Error bounds on the dipole moment μ_z of cyanoacetylene

Cyanoacetylene, HCCCN, is linear, in the order H–C–C′–C″–N along z. It has C–H = 1.08 Å, C–C′ = 1.21 Å, C′–C″ = 1.38 Å and C″–N = 1.16 Å. Ĥ is the Coulomb Hamiltonian of 10 electrons (16 more are frozen) in 9 orbitals: 9σ² 1π⁴ 2π⁴ of Hartree–Fock (RHF) in cc-pVDZ, and the span of their 4 most occupied MP2 natural virtuals. Its rounded integrals define a finite-basis problem, not the continuum one. Energies are in mEh, with totals counted from E(RHF) = −168.560 Eh. The Fock levels are 9σ −587 (92% on N), 1π −543 (39% on C″), 2π −424 (37% on C), 3π 176 (38% on C) and 4π 447 (35% on C″). Percentages are uncertified weights of orbitals on atoms and, below, of vectors in excitations i → a of the RHF determinant (only the largest are listed).

ψ is the lowest of 1500 ¹A₁ states (in C₂v), and A is the dipole moment μ_z, Σqz over all charges q, about the centre of nuclear charge (in D). Operators are projected on these states. Enclose ⟨A⟩ in ψ from the means E, a and standard deviations σ, Δ of Ĥ, A in trial states φ: the normalized Møller–Plesset wavefunctions through a given order. A sharp floor under the second level may be used. Bounds are rounded outwards. Widths are taken from the printed bounds; other table entries, intermediate steps and diagnostics use unrounded values.

As an exception, ratios quoted in the text come from the printed numbers. Bounds on sin θ are rounded up, and the worst-case cos θ down.

The one-electron matrix of A has the rounded eigenvalues −9.9, −9.2 (×2), −3.8 (×2), 2.9 (×2), 8.9 (×2), and the frozen electrons add 19.2. Filling the unrounded ones from either end with 5 pairs gives A₋ = −53 ≤ A ≤ A₊ = 59. Shell by shell, RHF gives 19.154 (frozen electrons) − 2×9.937 (9σ) − 4×2.393 (1π) + 4×1.559 (2π) ≈ −4.06. The determinant's Δ² = 4×4.43² (2π → 3π) + 4×1.21² (1π → 4π) + … ≈ 9.23², and its σ² = 443² is 36% 1π 2π → 3π 4π, 19% 2π² → 3π² and 15% 1π² → 3π². The second ¹A₁ level (88% 2π → 3π), rounded down, is β = 156. A verified Cholesky factorization of Ĥ − β plus a rank-one term proves that only ψ lies below it (this step needs the whole matrix, and is not timed below).

Write ψ = φ cos θ + χ sin θ, with χ ⊥ φ. Any admixture of levels above β adds to the spread of φ's energy, so (Temple, Eckart) tan θ ≤ σ/(β − E), which for order 1 is 169.5/(156 + 134.9): at worst, sin θ = 0.5035 and cos θ = 0.8639. If B ⪰ 0 has mean b in φ, Cauchy–Schwarz gives ⟨B⟩ ≥ ⟨ψ|B|φ⟩²/b ≥ (b cos θ − Δ sin θ)²/b for a positive bracket (Weinhold). Here a = −4.0 and Δ = 7.490. For B = A + 53 the bracket is 49.0×0.8639 − 7.490×0.5035 = 38.6, so ⟨A⟩ ≥ −53 + 38.6²/49.0 ≈ −23. For B = 59 − A the bracket is 63.0×0.8639 − 7.490×0.5035 = 50.7, so ⟨A⟩ ≤ 59 − 50.7²/63.0 ≈ 19.

The same steps for each trial state, with the milliseconds taken to find it, give:
φ | dimension | ms | E | σ | a | Δ | sin θ ≤ | lower | upper
RHF | 1 | <0.1 | 0.0 | 443 | −4.1 | 9.23 | 0.944 | −52 | 57
order 1 | 87 | 3 | −134.9 | 170 | −4.0 | 7.49 | 0.504 | −23 | 19
order 2 | 807 | 5 | −148.9 | 69.8 | −3.9 | 7.08 | 0.224 | −10 | 3
order 3 | 1445 | 7 | −151.5 | 33.0 | −3.9 | 7.01 | 0.107 | −6.0 | −1.7
order 4 | 1500 | 9 | −152.1 | 17.0 | −3.9 | 6.99 | 0.0551 | −4.9 | −2.9
order 6 | 1500 | 11 | −152.3 | 6.53 | −3.90 | 6.96 | 0.0212 | −4.22 | −3.57
order 8 | 1500 | 13 | −152.3 | 3.67 | −3.90 | 6.95 | 0.0119 | −4.08 | −3.72

Every interval contains the RHF value, −4.056, so the direction of the correlation shift is not decided. ⟨A⟩ is negative, as order 3 is the first to prove, so that the N end is the negative one. The width at order 8 is 2.3 times 0.157, the distance from RHF's −4.056 to the uncertified true −3.899.

Diagonalization (uncertified) gives E₀ = −152.35 and ⟨A⟩ = −3.899, and locates the slack. For some of the trial states, the table compares the bound on sin θ that an exact E₀ would allow with the true value, and then shows what the error χ is made of and how much it changes ⟨A⟩:
φ | E − E₀ | Eckart's √((E − E₀)/(β − E₀)) | true sin θ | χ | cosine of χ and (A − a)φ | linear term, sin 2θ ⟨χ, Aφ⟩ | ⟨A⟩ − a
order 1 | 17 | 0.24 | 0.12 | 52% doubles | 0.051 | 0.094 | 0.10
order 2 | 3.5 | 0.11 | 0.060 | 55% doubles | 0.045 | 0.039 | 0.041
order 3 | 0.86 | 0.053 | 0.032 | 60% doubles | 0.034 | 0.015 | 0.016
order 4 | 0.23 | 0.028 | 0.017 | 63% doubles | 0.034 | 0.0083 | 0.0085
order 6 | 0.025 | 0.0090 | 0.0055 | 62% doubles | 0.025 | 0.0019 | 0.0019

At order 2, the bound on sin θ is 3.7 times the truth: it allows for an error only 308 above E₀, while the root-mean-square excitation is 1160. For order 2, (A − a)φ is 83% singles and χ mainly doubles, and taking the two as parallel overstates the linear term 22-fold.

With order 8's sin θ ≤ 0.0119, other observables are bounded too:
observable | range | RHF | a | Δ | lower | upper
electron repulsion, Σ1/r_ij over pairs of the 10 active electrons (in Eh) | [13.79, 22.7] | 14.836 | 14.611 | 0.580 | 14.597 | 14.627
number of promoted electrons, the total occupation of the orbitals that RHF leaves empty | [0, 8] | 0 | 0.252 | 0.704 | 0.235 | 0.271